Vibrational levels v = 0 to 7 of ⁸⁶Sr¹²C

The ³Σ⁻ state of ⁸⁶Sr¹²C, not rotating and with electron spin ignored, is modelled in cm⁻¹ on the whole line by

H = −2.306 d²/dx² + V, V = 18630y² − 300y³ − 1100y⁴ − 200y⁵ + 2200y⁶, y = 1 − e⁻ˣ < 1.

Here x = 1.2(r − 2.443) for a bond length r in Å, and the reduced mass 10.529 u gives the kinetic coefficient K = 2.306. V was fitted to B3LYP/def2-TZVPP energies from 2.14 to 2.95 Å (rms error 0.7 cm⁻¹ about its unrounded minimum) and made to keep a single well outside that range; the rounded numbers define H.

Enclose the eigenvalues E₀ < … < E₇. Could a single Morse curve have these 8 levels? All claims are about this model, not about experiment.

Bounds, including derived ones and any figure marked "at least", are rounded outwards (lower ones down, upper ones up). Unless stated otherwise, widths and differences come from the printed numbers.

A lower bound on E₇ from a trial function needs one on E₈ first. The Morse curve M = 18370(y − 0.001)² − 5 lies under V, since V − M ≈ 4.982 + 36.74y + 260y² − 300y³ − 1100y⁴ − 200y⁵ + 2200y⁶ is never negative for y ≤ 1 (Sturm's theorem). Its levels, 411.2252(v + ½) − 2.306(v + ½)² − 5, are lower bounds by the min–max principle: E₀ ≥ 200.0, E₁ ≥ 606.6, E₂ ≥ 1008.6, E₃ ≥ 1406.0, E₄ ≥ 1798.8, E₅ ≥ 2186.9, E₆ ≥ 2570.5, E₇ ≥ 2949.4 and E₈ ≥ 3323.8.

As trial functions take φ_v = exp(−(89.02 − v)x − 89.6e⁻ˣ) L_v^(178.04 − 2v)(179.2e⁻ˣ), with L a Laguerre polynomial. They are the eigenfunctions of a Morse curve close to 18513(y − 0.000893)², and their mean energies ε and variances σ² are rational. Kato's inequalities, ε − σ²/(β − ε) ≤ E_v ≤ ε + σ²/(ε − α) for E_(v−1) ≤ α < ε < β ≤ E_(v+1), pass each level's best bound so far to its neighbour. Going down, the first step is 2967.7603 − 26.20/(3323.8 − 2967.7603) for E₇. Going up from E₀ ≤ 206.600, the first step is 616.0329 + 11.98/409.4329 for E₁.

v | ε | σ² | lower | upper
0 | 206.5994 | 5.021 | 206.587 | 206.600
1 | 616.0329 | 11.98 | 616.003 | 616.063
2 | 1020.3998 | 14.03 | 1020.364 | 1020.435
3 | 1419.7450 | 12.70 | 1419.712 | 1419.777
4 | 1814.1121 | 10.36 | 1814.085 | 1814.139
5 | 2203.5434 | 9.845 | 2203.517 | 2203.569
6 | 2588.0796 | 14.15 | 2588.042 | 2588.117
7 | 2967.7603 | 26.20 | 2967.686 | 2967.830

Lehmann's method uses all functions at once: if (H − λ)(H − 3323.8) is negative on a j-dimensional space, at least j levels lie between λ and 3323.8, and as at most 8 lie below that, E_(8−j) > λ. Take exp(−(82.02 + k)x − 89.6e⁻ˣ) for k = 0, …, N − 1, which span φ₀ to φ₇ at N = 8. With Ritz values from above, the widths for some of the levels, in parts per million of the fundamental (409.4 cm⁻¹), are as follows. The first row is the table above, and the others are taken before rounding. Only the first row's time includes optimizing the exponents.

functions | E₀ | E₁ | E₃ | E₅ | E₆ | E₇ | time
one each | 32 | 150 | 160 | 130 | 180 | 350 | 800 ms
N = 8 | <0.001 | <0.001 | 0.0096 | 12 | 34 | 140 | 10 ms
N = 12 | <0.001 | <0.001 | <0.001 | 0.012 | 0.29 | 5.1 | 10 ms
N = 16 | <0.001 | <0.001 | <0.001 | <0.001 | <0.001 | <0.001 | 20 ms

For v = 2, 3 and 4, ε is provably below E_v (by up to 0.0031), so the mean alone would have been a false upper bound. The best of these enclosures for ⁸⁶Sr¹²C, rounded outwards, are:

v | E_v | E_v − 2E_(v−1) + E_(v−2)
0 | [206.58767, 206.58768] | –
1 | [616.02761, 616.02762] | –
2 | [1020.39993, 1020.39994] | [−5.06764, −5.06760]
3 | [1419.74814, 1419.74815] | [−5.02413, −5.02409]
4 | [1814.11488, 1814.11489] | [−4.98149, −4.98145]
5 | [2203.54182, 2203.54183] | [−4.93982, −4.93978]
6 | [2588.06963, 2588.06964] | [−4.89915, −4.89911]
7 | [2967.73795, 2967.73796] | [−4.85951, −4.85947]

A Morse spectrum has equal second differences, so these levels are not one. Extrapolating it from the lowest three gives 21E₂ − 35E₁ + 15E₀ for v = 7. That lies in [2966.24688, 2966.24759], and is too low by at least 1.4 cm⁻¹.

Gaps and ratios use the printed bounds unless stated. Intermediate decimals and uncertified values are each rounded from full precision.